A moment hierarchy for spins 1 on a 4×4 grid

All 16 sites have spin s = 1. H = Σ J Sᵢ·Sⱼ over 24 bonds:
J = 1 on 1–2, 1–5, 2–3, 2–6, 3–4, 3–7, 4–8, 5–6, 5–9, 6–7, 6–10, 7–8, 7–11, 8–12, 9–10, 9–13, 10–11, 10–14, 11–12, 11–15, 12–16, 13–14, 14–15, 15–16
It has 4.3×10⁷ states and 8 site symmetries. Enclose its ground-state energy E₀.

Bounds are rounded outwards (lower ones down, upper ones up). Gaps and percentages come from the printed bounds.

Luttinger–Tisza. As a matrix, J + diag(μ) ⪰ 0 for μ = 2 on {1,4,13,16}, 3 on {2,3,5,8,9,12,14,15} and 4 on {6,7,10,11}. Then H + ½Σ μSᵢ² is a sum of squares, and E₀ ≥ −½Σ μ s(s+1) = −½(4×2×2 + 8×3×2 + 4×4×2) ≥ −48.000. With s² instead, unentangled states have ⟨H⟩ ≥ −24.000.

Or split H into solvable pieces and their symmetry images, and add up the minima. S(A) sums the spins on the sites A:
  0.5 S₆·S(2,5,7,10) ≥ −0.5×1×(4 + 1) = −2.5; likewise S₇·S(3,6,8,11), S₁₀·S(6,9,11,14) and S₁₁·S(7,10,12,15)
  0.5 S₂·S(1,3,6) ≥ −0.5×1×(3 + 1) = −2 [8 images]
  0.5 S₁·S(2,5) ≥ −0.5×1×(2 + 1) = −1.5; likewise S₄·S(3,8), S₁₃·S(9,14) and S₁₆·S(12,15)
Pairs in several pieces get their full J: 2×0.5 = 1 on 1–2, 2–3, 2–6, 6–7 (and pairs equivalent by symmetry). So E₀ ≥ −4×2.5 − 8×2 − 4×1.5 = −32. Luttinger–Tisza's optimum would make 0.5 S₆·S(2,5,7,10) ≈ −4.0, below its minimum.

From above, couple spins of sizes a and b to c (a ⊗ b → c), step by step. In a coupled state Sᵢ acts as gᵢS(A) (projection theorem), with g = 1 at first. Joining A to B adds the energy K times the product S(A)·S(B), where K = Σ J gᵢgⱼ over the bonds between them:
  Align S(1,3,6) to 3: g = 1/3.
  Align S(4,7) to 2: g = 1/2.
  Align S(5,10,13) to 3: g = 1/3.
  Align S(8,11,16) to 3: g = 1/3.
  S(1,3,6) with S₂, 3 ⊗ 1 → 2: product (6 − 12 − 2)/2 = −4, K = 3×1×(1/3) = 1, energy −4; g scales by (12 − 4)/6 = 4/3 and −1/3.
  S(8,11,16) with S₁₂, 3 ⊗ 1 → 2: product (6 − 12 − 2)/2 = −4, K = 3×1×(1/3) = 1, energy −4; g scales by (12 − 4)/6 = 4/3 and −1/3.
  S(5,10,13) with S₉, 3 ⊗ 1 → 2: product (6 − 12 − 2)/2 = −4, K = 3×1×(1/3) = 1, energy −4; g scales by (12 − 4)/6 = 4/3 and −1/3.
  S(1,2,3,6) with S(8,11,12,16), 2 ⊗ 2 → 4: product (20 − 6 − 6)/2 = 4, K = 0, energy 0; g scales by 1/2 and 1/2.
  S(5,9,10,13) with S₁₅, 2 ⊗ 1 → 3: product (12 − 6 − 2)/2 = 2, K = 0, energy 0; g scales by (6 + 2)/12 = 2/3 and 1/3.
  S(5,9,10,13,15) with S₁₄, 3 ⊗ 1 → 2: product (6 − 12 − 2)/2 = −4, K = 2×1×(8/27) + 1×(1/3) = 25/27, energy −100/27; g scales by (12 − 4)/6 = 4/3 and −1/3.
  S(4,7) with S(5,9,10,13,14,15), 2 ⊗ 2 → 4: product (20 − 6 − 6)/2 = 4, K = 0, energy 0; g scales by 1/2 and 1/2.
  S(1,2,3,6,8,11,12,16) with S(4,5,7,9,10,13,14,15), 4 ⊗ 4 → 0: product (0 − 20 − 20)/2 = −20, K = 4×1×(16/81)×(2/9) + 6×1×(2/9)×(1/4) + 2×1×(2/9)×(2/9) = 443/729, energy −8860/729.
So E₀ ≤ −3×4 − 100/27 − 8860/729 < −27.857, with S = 0.

Matrix-product states of spin 0 keeping 10, 30, 100 and 300 multiplets (5 s) certify E₀ ≤ −29.930, −30.085, −30.091 and −30.091. From below, minimize ⟨H⟩ over moments that obey ⟨O†O⟩ ≥ 0 for O in a growing span of operators, and two commutator conditions that any ground state meets. Quadratics are Sᵢ·Sⱼ, Sᵢ×Sⱼ and the symmetric traceless tensors SᵢᵃSⱼᵇ (also with i = j). Gaps are relative to the best trial energy, −30.091:
  the identity and the 16 spins, which is Luttinger–Tisza with the best μ (21 moments, <0.1 s): E₀ ≥ −48.000, gap 60%
  + quadratics on the 24 bonds (192 moments, 0.1 s): E₀ ≥ −30.829, gap 2.5%
  + quadratics on 58 pairs within distance 2 (591 moments, 0.5 s): E₀ ≥ −30.427, gap 1.1%
  + quadratics on all 120 pairs (997 moments, 3 s): E₀ ≥ −30.353, gap 0.87%
  + ⟨[H, Sᵢ·Sⱼ×Sₖ]⟩ = 0 (997 moments, 3 s): E₀ ≥ −30.339, gap 0.82%
  + ⟨[O†, [H, O]]⟩ ≥ 0 (997 moments, 9 s): E₀ ≥ −30.272, gap 0.60%
  + Sᵢ(Sⱼ·Sₖ) and Sᵢ·Sⱼ×Sₖ on connected sites (3413 moments, 27 s): E₀ ≥ −30.134, gap 0.14%
So −1.8834 ≤ E₀/16 ≤ −1.8806. Entanglement gains at least −24 + 30.091 = 6.091, and the enclosure's width, 0.043, is 0.71% of that.

The quadratics gain 17.647 in reaching −30.353. That bound falls to −31.533 (7% of the gain lost) without Sᵢ·Sⱼ, falls to −36.395 (34% of the gain lost) without Sᵢ×Sⱼ and barely changes without the tensors.

Uncertified mean ⟨Sᵢ·Sⱼ⟩ in the last relaxation (trial state in brackets), for 60 of the 120 pairs:
  distance 1: −1.392 (−1.389) on 8 pairs like 1–2, −1.194 (−1.194) on 4 pairs like 2–3, −1.207 (−1.206) on 8 pairs like 2–6, −1.140 (−1.139) on 4 pairs like 6–7
  distance 2: 0.834 (0.837) on 8 pairs like 1–3, 0.950 (0.951) on 4 pairs like 1–6, 0.927 (0.929) on 4 pairs like 2–5
  distance 3: −0.805 (−0.812) on 4 pairs like 1–4
  distance 4: 0.714 (0.723) on 8 pairs like 1–8
  distance 5: −0.690 (−0.705) on 8 pairs like 1–12
The pieces' gap of 6.3% arises as the trial state's unrounded correlations give 0.5 S₆·S(2,5,7,10) ≈ −2.35 against −2.5, 0.5 S₂·S(1,3,6) ≈ −1.89 against −2 and 0.5 S₁·S(2,5) ≈ −1.39 against −1.5.

With ⟨H⟩ at most the trial energy, quadratics and commutators certify that in any ground state ⟨Sᵢ·Sⱼ⟩, averaged over the 4 pairs like 6–7, is in [−1.201, −1.062], below the unentangled limit −1. Likewise S(S+1) ≤ 1.2, so the total spin is 0. As no loop is frustrated, Lieb–Mattis agrees.